Density-matrix bounds for AsSe as its bond stretches, (7e, 8o)

The bond length is set to r = 1.8, 2.14, 2.6, 3.1, 3.6, 4.3 and 5.4 Å. At each point H is the Coulomb Hamiltonian of 7 electrons in the 8 natural orbitals of a ²B₁ CASSCF/cc-pVDZ solution, with 30 inner orbitals (16 a₁, 2 a₂, 6 b₁, 6 b₂) kept full. This finite model is defined by its integrals in double precision, and its lower bounds say nothing about the continuum.

Orbitals at 2.14 Å (C2v labels; main atomic weights; outer means beyond the valence shells):
1 (b₁): π; Se 4p 75%, As 4p 24%
2 (a₁): σ; Se 4p 58%, As 4p 22%
3 (b₂): π; Se 4p 65%, As 4p 34%
4 (b₁): π*; As 4p 76%, Se 4p 24%
5 (b₂): π*; As 4p 61%, Se 4p 34%
6 (a₁): σ*; Se 4p 34%, As 4p 33%, non-valence 20%
7 (a₂), 8 (a₁): outer Se dδ

E(r) is H's lowest doublet eigenvalue, in millihartree (mEh) from −4633.982 hartree. The correlation energy will mean its depth below Φ, the high-spin determinant of these orbitals with most weight in that state. How do the lower bounds hold up along this path, and what do they prove about its shape?

Energy bounds are rounded outwards (lower ones down, upper ones up). The gaps and percentages that follow come from the printed numbers.

⟨H⟩ is linear in the one- and two-electron density matrices (the moments), so its minimum under conditions that every state obeys is a lower bound, here certified in interval arithmetic. The minimizing moments are called the optimum. With annihilators a, occupations n = a†a and their total N, ⟨B†B⟩ ≥ 0 for any linear combination B of monomials aa (D), a†a† (Q) or a†a (G). For aaa (T1) or a†aa (T2), the three-electron terms cancel in ⟨B†B + BB†⟩ ≥ 0. With S_z = S = 1/2, the sum rules are ⟨X(N↑ − 4)⟩ = ⟨X(N↓ − 3)⟩ = ⟨XS₊⟩ = 0 for X = 1 or a†a.

Full CI gives the trial state Ψ (²B₁), which is numerically exact, so the gaps below are the lower bounds' own slack.
r | natural occupations | weight of Φ | correlation energy | E ≤
1.8 Å | 1.98 1.97 1.95 1.01 0.05 0.02 0.01 0.01 | 0.95 | 62.9 | 28.610
2.14 Å | 1.97 1.97 1.90 1.02 0.10 0.03 0.01 0.01 | 0.92 | 74.3 | −74.258
2.6 Å | 1.96 1.91 1.66 1.03 0.34 0.10 0.01 0.01 | 0.74 | 112 | −45.422
3.1 Å | 1.98 1.69 1.26 1.00 0.74 0.31 0.01 0.01 | 0.43 | 173 | −8.918
3.6 Å | 1.99 1.39 1.09 1.00 0.91 0.61 0.01 0.01 | 0.25 | 240 | 4.164
4.3 Å | 1.99 1.15 1.02 1.00 0.97 0.85 0.01 0.01 | 0.16 | 311 | 8.252
5.4 Å | 1.99 1.03 1.00 1.00 0.99 0.97 0.01 0.01 | 0.11 | 409 | 9.041
At 3.1 Å, 3.6 Å, 4.3 Å and 5.4 Å, Φ is a poor reference. It may lie well above the Hartree–Fock determinant, which would make the relative gaps there look smaller.

Lower bounds, with each gap as a share of the correlation energy:
r | DQ | DQG | DQG+T1 | DQG+T1+T2
1.8 Å | −243 (432%) | 15.69 (21%) | 22.93 (9.0%) | 28.310 (0.48%)
2.14 Å | −418 (463%) | −85.75 (15%) | −80.21 (8.0%) | −74.720 (0.62%)
2.6 Å | −609 (503%) | −57.83 (11%) | −52.80 (6.6%) | −46.938 (1.4%)
3.1 Å | −770 (440%) | −19.57 (6.2%) | −15.34 (3.7%) | −10.097 (0.68%)
3.6 Å | −894 (374%) | −2.05 (2.6%) | 1.13 (1.3%) | 3.741 (0.18%)
4.3 Å | −1020 (331%) | 4.91 (1.1%) | 6.524 (0.56%) | 8.044 (0.067%)
5.4 Å | −1160 (286%) | 6.31 (0.67%) | 7.482 (0.38%) | 8.854 (0.046%)
mean seconds | 0.2 | 0.4 | 0.8 | 6.3

Next is the DQG optimum, uncertified. An eigenvalue is the least value of a condition's mean square over B with coefficients of norm 1 (– if above −10⁻⁵). At 2.6 Å, 3.1 Å, 3.6 Å, 4.3 Å and 5.4 Å another doublet is so close that the optimum may resemble a mixture of states.
r | DQG gap | largest difference from Ψ's occupations | T1 eigenvalue | T2 eigenvalue | gap closed by T1
1.8 Å | 12.92 | 0.012 | −0.0086 | −0.012 | 56%
2.14 Å | 11.492 | 0.033 | −0.0091 | −0.014 | 48%
2.6 Å | 12.408 | 0.20 | −0.021 | −0.027 | 41%
3.1 Å | 10.652 | 0.31 | −0.027 | −0.041 | 40%
3.6 Å | 6.214 | 0.28 | −0.039 | −0.062 | 51%
4.3 Å | 3.342 | 0.25 | −0.033 | −0.061 | 48%
5.4 Å | 2.731 | 0.24 | −0.037 | −0.074 | 43%

At 1.8 Å, where the DQG gap is largest in mEh, Ψ has the leading weights |22210000⟩ 0.950, |22012000⟩ 0.011, |12121000⟩ 0.0092 (digits are occupations of that point's natural orbitals, in order). The DQG optimum violates T2, for example on orbitals 2 [σ on Se], 3 [π] and 6 [partly outer σ]. Take B₁ = a†₂↓a₆↑a₃↓ and B₂ = a†₃↑a₆↑a₂↑ (braces are anticommutators).
rounded mean of | Ψ | DQG
{B₁†, B₁} = (1−n₂↓)n₃↓n₆↑ + n₂↓(1−n₃↓)(1−n₆↑) = n₂↓ − n₂↓n₃↓ − n₂↓n₆↑ + n₃↓n₆↑ | 0.0225 | 0.0220
{B₂†, B₂} = n₂↑(1−n₃↑)n₆↑ + (1−n₂↑)n₃↑(1−n₆↑) | 0.0067 | 0.0009
{B₁†, B₂} = [n₆↑ + (1−n₆↑)]a†₃↑a†₃↓a₂↓a₂↑ = a†₃↑a†₃↓a₂↓a₂↑ | 0.0072 | 0.0094
In the last column the cross term's size exceeds the Cauchy–Schwarz limit √(0.0220×0.0009) = 0.0044. For B = B₁ − 2B₂, ⟨B†B + BB†⟩ = 0.0220 + 4×0.0009 − 4×0.0094 = −0.0120, against 0.0205 in Ψ. Alone, this 2×2 block gives E ≥ 15.76, closing 0.5% of the gap.

That optimum also violates T1, for example on orbitals 2 [σ on Se], 3 [π] and 5 [π*]. Take B₁ = a₃↓a₃↑a₂↓ and B₂ = a₅↓a₅↑a₂↓.
rounded mean of | Ψ | DQG
{B₁†, B₁} = n₂↓n₃↑n₃↓ + (1−n₂↓)(1−n₃↑)(1−n₃↓) = 1 − n₂↓ − n₃↑ − n₃↓ + n₂↓n₃↑ + n₂↓n₃↓ + n₃↑n₃↓ | 0.956 | 0.963
{B₂†, B₂} = n₂↓n₅↑n₅↓ + (1−n₂↓)(1−n₅↑)(1−n₅↓) | 0.017 | 0.011
{B₁†, B₂} = [n₂↓ + (1−n₂↓)]a†₃↑a†₃↓a₅↓a₅↑ = a†₃↑a†₃↓a₅↓a₅↑ | −0.104 | −0.116
In the last column the cross term's size exceeds the Cauchy–Schwarz limit √(0.963×0.011) = 0.103. For B = B₁ + 7B₂, ⟨B†B + BB†⟩ = 0.963 + 49×0.011 − 14×0.116 = −0.122, against 0.333 in Ψ. Alone, this 2×2 block gives E ≥ 15.72, closing 0.2% of the gap.

At 2.14 Å, Ψ has the leading weights |22210000⟩ 0.917, |22012000⟩ 0.027, |12121000⟩ 0.015. The DQG optimum violates T2, for example on orbitals 2 [σ], 3 [π] and 6 [σ*]. Take B₁ = a†₂↓a₆↑a₃↓ and B₂ = a†₃↑a₆↑a₂↑.
rounded mean of | Ψ | DQG
{B₁†, B₁} = (1−n₂↓)n₃↓n₆↑ + n₂↓(1−n₃↓)(1−n₆↑) = n₂↓ − n₂↓n₃↓ − n₂↓n₆↑ + n₃↓n₆↑ | 0.0454 | 0.0480
{B₂†, B₂} = n₂↑(1−n₃↑)n₆↑ + (1−n₂↑)n₃↑(1−n₆↑) | 0.0040 | −0.0003
{B₁†, B₂} = [n₆↑ + (1−n₆↑)]a†₃↑a†₃↓a₂↓a₂↑ = a†₃↑a†₃↓a₂↓a₂↑ | 0.0085 | 0.0125
The last column's −0.0003 for B₂ is already impossible, and the cross term makes it worse. For B = B₁ − 3B₂, ⟨B†B + BB†⟩ = 0.0480 − 9×0.0003 − 6×0.0125 = −0.0297, against 0.0304 in Ψ. Alone, this 2×2 block gives E ≥ −85.68, closing 0.6% of the gap.

That optimum also violates T1, for example on orbitals 1 [π] and 4 [π*]. Take B₁ = a₄↓a₁↓a₁↑ and B₂ = a₄↓a₄↑a₁↓.
rounded mean of | Ψ | DQG
{B₁†, B₁} = n₁↑n₁↓n₄↓ + (1−n₁↑)(1−n₁↓)(1−n₄↓) = 1 − n₁↑ − n₁↓ − n₄↓ + n₁↑n₁↓ + n₁↑n₄↓ + n₁↓n₄↓ | 0.0059 | 0.0052
{B₂†, B₂} = n₁↓n₄↑n₄↓ + (1−n₁↓)(1−n₄↑)(1−n₄↓) | 0.0027 | −0.0006
{B₁†, B₂} = −[n₁↓n₄↓ − (1−n₁↓)(1−n₄↓)]a†₁↑a₄↑ = (1 − n₁↓ − n₄↓)a†₁↑a₄↑ | 0.0026 | 0.0053
The last column's −0.0006 for B₂ is already impossible, and the cross term makes it worse. For B = B₁ − B₂, ⟨B†B + BB†⟩ = 0.0052 − 0.0006 − 2×0.0053 = −0.0060, against 0.0034 in Ψ. Alone, this 2×2 block gives E ≥ −85.69, closing 0.5% of the gap.

At 5.4 Å, Ψ has the leading weights |21111100⟩ 0.189, |22111000⟩ 0.124, |20111200⟩ 0.113. The DQG optimum violates T1, for example on orbitals 2 [σ], 4 [As 4pπ] and 6 [σ*]. Take B₁ = a₄↓a₂↓a₂↑ and B₂ = a₆↓a₄↑a₂↓.
rounded mean of | Ψ | DQG
{B₁†, B₁} = n₂↑n₂↓n₄↓ + (1−n₂↑)(1−n₂↓)(1−n₄↓) = 1 − n₂↑ − n₂↓ − n₄↓ + n₂↑n₂↓ + n₂↑n₄↓ + n₂↓n₄↓ | 0.323 | 0.401
{B₂†, B₂} = n₂↓n₄↑n₆↓ + (1−n₂↓)(1−n₄↑)(1−n₆↓) | 0.166 | 0.069
{B₁†, B₂} = −[n₂↓ + (1−n₂↓)]a†₂↑a†₄↓a₆↓a₄↑ = −a†₂↑a†₄↓a₆↓a₄↑ | 0.219 | 0.208
In the last column the cross term's size exceeds the Cauchy–Schwarz limit √(0.401×0.069) = 0.166. For B = B₁ − 2B₂, ⟨B†B + BB†⟩ = 0.401 + 4×0.069 − 4×0.208 = −0.155, against 0.111 in Ψ. Alone, this 2×2 block gains next to nothing.

One point's lower bound and another's upper bound enclose E(5.4 Å) − E(2.14 Å), which the trial energies put at 83.299.
conditions | at least | at most | width over that
DQG | 6.31 − (−74.258) = 80.568 | 9.041 − (−85.75) = 94.791 | 17%
DQG+T1 | 7.482 − (−74.258) = 81.74 | 9.041 − (−80.21) = 89.251 | 9.0%
DQG+T1+T2 | 8.854 − (−74.258) = 83.112 | 9.041 − (−74.720) = 83.761 | 0.78%
DQG proves that 2.14 Å is the lowest of these points in this orbital space, whereas DQ cannot rule out 1.8 Å, 2.6 Å, 3.1 Å, 3.6 Å, 4.3 Å or 5.4 Å.